A moment bootstrap for the extended Hubbard model on the triangular lattice at n = 1

Spin-½ electrons move on an infinite two-dimensional lattice. The bond vectors, in the lattice basis, are (1,0), (0,1), (1,1). Each site has six bonds.

  H = Σ_bonds [−t T_ij + V q_i q_j] + Σ_sites (U/2) q_i²,

with T_ij = Σ_σ (c†_iσ c_jσ + h.c.) and q_i = n_i − 1. Here t = 1, V = −0.5 and U = 12. There is n = 1 electron per site, and e is the ground-state energy per site. Which families of operators raise the lower bound on e most?

Bounds on e are rounded outwards (lower ones down, upper ones up). Gaps and percentages come from the rounded bounds.

For any operators O_a, the matrix ⟨O_a† O_b⟩ is positive semidefinite. The expectation values (moments) of a ground state averaged over the symmetries of H obey this. So the least energy of all symmetric moments that do, and that have the given density, is a lower bound, which a sum of squares certifies. Sites are named by position, so 10 is the site at (1,0). The equation of motion
  [c↑(11), H] = −[c↑(00) + c↑(01) + c↑(10) + c↑(12) + c↑(21) + c↑(22)] + 12(n↓(11) − ½) c↑(11) − 0.5 [q(00) + q(01) + q(10) + q(12) + q(21) + q(22)] c↑(11)
suggests which O to try.

Positive density matrices on single bonds, kept throughout, give e ≥ −3.3255. At that optimum the amplitudes g = ⟨c†_i↑ c_j↑⟩ around a site have Σg² = 6 × 0.424² ≈ 1.079, above Pauli's limit ⟨n↑⟩(1 − ⟨n↑⟩) = 0.500 × 0.500 ≈ 0.250. Operators are taken from windows: those of radius 0 to 2, counted in bonds, around the sites 00 01 hold 2, 10 and 24 sites. Taking as O every c_i and c†_i in the largest window gives −1.8389. That optimum has Σg² = 6 × 0.172² ≈ 0.178. The site is empty, spin up, spin down or doubly occupied with probabilities 0.0153, 0.4847, 0.4847 and 0.0153, for which Cauchy–Schwarz allows 0.4847(√0.0153 + √0.0153)² ≈ 0.030, so no state has these moments. Adding b_iσ = (2n_i,−σ − 1)c_iσ gives −0.8299. With windows of radius 0, 1 and 2 this bound is −3.3255, −0.8609 and −0.8299.

Upper bounds come from trial states. Uncorrelated sites, filled at random so as to minimize just the on-site terms, have energy 0. A Hartree–Fock state in a tripled cell (local spins up to 0.47, hardly any net spin) gives e ≤ −0.3459. Separate strips holding 5/6 of the bonds, in matrix-product states of bond dimension 120, give e ≤ −0.3352. A gap is the distance from a lower bound to −0.3459, relative to the energy 0.3459 gained over the uncorrelated sites.

Each round now tries every remaining family and keeps the best. One-site operators fill the window of radius 2, and the others that of radius 1, which has 19 bonds. Here a pair i, j is a bond; l is two bonds from i; S is the spin. Adjoints and all spin components are included. The 4-site ρ is the density matrix of the sites 00 01 10 11. A ground state also has ⟨[H, O]⟩ = 0, which is tried for number-conserving O of low degree whose equation needs no new moments. Each entry is the rise of the rounded lower bound, in percent of the distance 0.4840 from −0.8299 to the upper bound, and 0 stands for anything under 0.05.
family | new moments at first | round 1 | round 2 | round 3 | round 4 | round 5 | round 6
{n_i, n_i², S_i, c†_i c_j} | 139 | 8.2 | 1.3 | 0.3 | 0.1 | 0 | 0
{c_i c_i, c_i c_j} | 55 | 2.4 | 0 | 0 | 0 | 0 | 0
q_i c_j | 105 | 22.0 | 13.9 | 8.3 | kept | kept | kept
S_i c_j | 142 | 42.5 | kept | kept | kept | kept | kept
c†_i c_j c_j | 106 | 4.4 | 4.2 | 3.7 | 0.9 | 0.6 | kept
S_i S_j | 40 | 5.1 | 0 | 0 | 0 | 0 | 0
q_i q_j | 17 | 0 | 0 | 0 | 0 | 0 | 0
S_i b_j | 142 | 26.9 | 14.0 | kept | kept | kept | kept
c_i c_l | 49 | 0 | 0 | 0 | 0.4 | 0 | 0
q_i c_l | 157 | 0.1 | 0 | 0 | 0.7 | 0.3 | 0.2
4-site ρ | 261 | 22.8 | 12.1 | 8.1 | 2.7 | kept | kept
⟨[H, O]⟩ = 0 | 0 | no equations | no equations | no equations | no equations | no equations | 0
Once q_i c_j is in, the gain from q_i c_l grows from 0% to 0.7%.

In the ladder each row adds to those above it. The last columns are some uncertified means at one optimum. Sums and limits use their unrounded values.
added | moments | largest matrix | seconds for this solve alone | lower bound | gap | q_i² | T_ij | q_i q_j | S_i·S_j | Σg² | its Cauchy–Schwarz limit
bonds only | 10 | 4 | <0.1 | −3.3255 | 861% | 0.235 | 1.696 | −0.235 | −0.574 | 1.079 | 0.180
c_i | 20 | 24 | <0.1 | −1.8389 | 432% | 0.031 | 0.690 | −0.031 | −0.727 | 0.178 | 0.030
b_i | 40 | 48 | <0.1 | −0.8299 | 140% | 0.106 | 0.465 | 0.049 | −0.651 | 0.081 | 0.095
S_i c_j | 182 | 86 | 0.4 | −0.6243 | 80% | 0.110 | 0.408 | 0.041 | −0.189 | 0.062 | 0.098
S_i b_j | 440 | 124 | 2 | −0.5565 | 61% | 0.110 | 0.388 | 0.033 | −0.181 | 0.057 | 0.098
q_i c_j | 671 | 162 | 4 | −0.5161 | 49% | 0.093 | 0.361 | −0.007 | −0.191 | 0.049 | 0.084
4-site ρ | 873 | 162 | 4 | −0.5028 | 45% | 0.093 | 0.357 | −0.009 | −0.179 | 0.048 | 0.084
c†_i c_j c_j | 1138 | 200 | 10 | −0.4999 | 45% | 0.091 | 0.354 | −0.010 | −0.179 | 0.047 | 0.083
q_i c_l | 1551 | 238 | 16 | −0.4990 | 44% | 0.091 | 0.353 | −0.011 | −0.180 | 0.047 | 0.082
all the others at once | 1910 | 238 | 17 | −0.4979 | 44% | 0.094 | 0.360 | −0.012 | −0.175 | 0.049 | 0.085
A spin with six neighbours has Σ_j S_i·S_j ≥ −2. In the row 'b_i', a site holds a spin with probability 0.894, which allows −1.788, yet the sum is −3.904. The later rows respect this to 0.01.

From the bound −0.4990 after round 6, leaving out b_i costs 0.1828; c_i costs 0.1801; S_i c_j costs 0.0750; S_i b_j costs 0.0381; q_i c_j costs 0.0147; 4-site ρ costs 0.0111; c†_i c_j c_j costs 0.0023; q_i c_l costs 0.0009.

The gap 0.1520 of the best bound splits among the terms of H by the difference of their uncertified means:
term | coefficient per site | mean in the bound | in the best trial state | part of the gap
q_i² | 6 | 0.0939 | 0.0512 | −0.256
T_ij | −3 | 0.3596 | 0.2219 | 0.413
q_i q_j | −1.5 | −0.0117 | −0.0084 | −0.005

Result: −0.4979 ≤ e ≤ −0.3459, a gap of 44%.